A one-dimensional mixture of four Bose gases with contact repulsion

Spinless particles fill an infinite line, with ħ = 1, total density 1 and pair potentials λc δ(x − x′). We bound the ground-state energy per particle, E, at λ = 0.02, 0.1, 1 and 5.

Species | Density | Mass | c with A | c with B | c with C | c with D
A (boson) | 0.5 | 1 | 2 | 1 | 0 | 2
B (boson) | 0.1 | 1 | 1 | 5 | 1 | 0
C (boson) | 0.2 | 1 | 0 | 1 | 4 | 2
D (boson) | 0.2 | 1 | 2 | 0 | 2 | 4

Bounds on E and e(γ) are rounded outwards (lower ones down, upper ones up). Gaps come from the printed numbers.

A Lieb–Liniger gas of density n, inverse mass μ and coupling g has the energy density μn³e(γ)/2, with γ = g/(μn). Here e rises from γ at weak coupling to π²/3, and is enclosed from its integral equation, at the unrounded γ. The lowest state of any symmetry is bosonic, so this is a lower bound for any set of species that share μ and g. Split H into such pieces, where the μ's of those that hold a species add to at most its 1/mass, and the g's of those that hold a pair to at most its λc. The pieces' energies add to a lower bound.

λ | Piece | n | μ | g | γ | e(γ) ≥ | Energy
0.02 | AD | 0.7 | 0.66 | 0.04 | 0.0866 | 0.07625 | 0.008631
0.02 | BC | 0.3 | 0.34 | 0.02 | 0.196 | 0.1617 | 0.000742
0.02 | CD | 0.4 | 0.337 | 0.04 | 0.297 | 0.2338 | 0.002521
0.02 | B | 0.1 | 0.66 | 0.08 | 1.21 | 0.7388 | 0.000244
0.02 | C | 0.2 | 0.323 | 0.02 | 0.310 | 0.2426 | 0.000313
So E ≥ 0.01245. Unused coupling: AB 0.02.
0.1 | AD | 0.7 | 0.7 | 0.2 | 0.408 | 0.3081 | 0.03699
0.1 | BC | 0.3 | 0.38 | 0.1 | 0.877 | 0.5775 | 0.00296
0.1 | CD | 0.4 | 0.3 | 0.2 | 1.67 | 0.9283 | 0.00891
0.1 | B | 0.1 | 0.62 | 0.4 | 6.45 | 1.977 | 0.00061
0.1 | C | 0.2 | 0.32 | 0.1 | 1.56 | 0.8874 | 0.00114
So E ≥ 0.0506. Unused coupling: AB 0.1.
1 | AB | 0.6 | 0.21 | 0.25 | 1.98 | 1.044 | 0.02368
1 | AD | 0.7 | 0.79 | 1.75 | 3.16 | 1.394 | 0.18887
1 | BC | 0.3 | 0.67 | 1 | 4.98 | 1.764 | 0.01596
1 | CD | 0.4 | 0.209 | 2 | 23.9 | 2.805 | 0.01876
1 | B | 0.1 | 0.12 | 3.75 | 313 | 3.248 | 0.00019
1 | C | 0.2 | 0.121 | 1 | 41.3 | 2.993 | 0.00145
1 | D | 0.2 | 0.001 | 0.25 | 1250 | 3.279 | 0.00001
So E ≥ 0.2489. Unused coupling: AB 0.75, AD 0.25.
5 | AD | 0.7 | 1 | 10 | 14.3 | 2.543 | 0.43612
5 | BC | 0.3 | 1 | 5 | 16.7 | 2.630 | 0.03551
So E ≥ 0.4716. Unused coupling: AB 5, BB 20, CC 15, CD 10, DD 10.

From above, a group of species shares one Lieb–Liniger wavefunction, with μ averaged over its particles and g over its pairs. Groups that overlap are independent, and add the mean field λc n n′ for each two of their species. Separate domains divide the line; n is then the density inside one, and its energy is weighted by its share.

λ | Group | Domain (share) | n | μ | g | γ | e(γ) ≤ | Energy
0.02 | A | 1 (0.64) | 25/32 | 1 | 0.04 | 0.0512 | 0.04646 | 0.007089
0.02 | C | 1 (0.64) | 5/16 | 1 | 0.08 | 0.256 | 0.2053 | 0.002005
0.02 | B | 2 (0.36) | 5/18 | 1 | 0.1 | 0.360 | 0.2767 | 0.001068
0.02 | D | 2 (0.36) | 5/9 | 1 | 0.08 | 0.144 | 0.1222 | 0.003772
So E ≤ 0.01394.
0.1 | A | 1 (0.65) | 10/13 | 1 | 0.2 | 0.260 | 0.2081 | 0.03078
0.1 | C | 1 (0.65) | 4/13 | 1 | 0.4 | 1.30 | 0.7779 | 0.00736
0.1 | B | 2 (0.35) | 2/7 | 1 | 0.5 | 1.75 | 0.9602 | 0.00392
0.1 | D | 2 (0.35) | 4/7 | 1 | 0.4 | 0.700 | 0.4828 | 0.01576
So E ≤ 0.0579.
1 | A | 1 (0.67) | 50/67 | 1 | 2 | 2.68 | 1.2646 | 0.17607
1 | C | 1 (0.67) | 20/67 | 1 | 4 | 13.4 | 2.5047 | 0.02232
1 | B | 2 (0.33) | 10/33 | 1 | 5 | 16.5 | 2.6255 | 0.01205
1 | D | 2 (0.33) | 20/33 | 1 | 4 | 6.60 | 1.9958 | 0.07331
So E ≤ 0.2838.
5 | A | 1 (0.7) | 5/7 | 1 | 10 | 14.0 | 2.5313 | 0.32287
5 | C | 1 (0.7) | 2/7 | 1 | 20 | 70.0 | 3.1099 | 0.02539
5 | B | 2 (0.3) | 1/3 | 1 | 25 | 75.0 | 3.1214 | 0.01734
5 | D | 2 (0.3) | 2/3 | 1 | 20 | 30.0 | 2.8934 | 0.12860
So E ≤ 0.4942.

Method | λ = 0.02 | λ = 0.1 | λ = 1 | λ = 5
E ≥, pieces of one species (0.03 s per λ) | 0.00716 | 0.0282 | 0.1223 | 0.1971
E ≥, pieces of up to two species (0.08 s) | 0.01245 | 0.0506 | 0.2489 | 0.4716
E ≥, pieces of up to three species (0.08 s) | 0.01245 | 0.0506 | 0.2489 | 0.4716
E ≥, pieces of up to four species (0.08 s) | 0.01245 | 0.0506 | 0.2489 | 0.4716
E ≤, all independent | 0.01417 | 0.0633 | 0.4724 | 1.9472
E ≤, one group | 0.01456 | 0.0661 | 0.4453 | 1.0660
E ≤, all apart | 0.02678 | 0.1162 | 0.6527 | 1.2580
E ≤, best grouping | 0.01394 | 0.0579 | 0.2838 | 0.4942
best gap/upper bound | 11% | 13% | 12% | 4.6%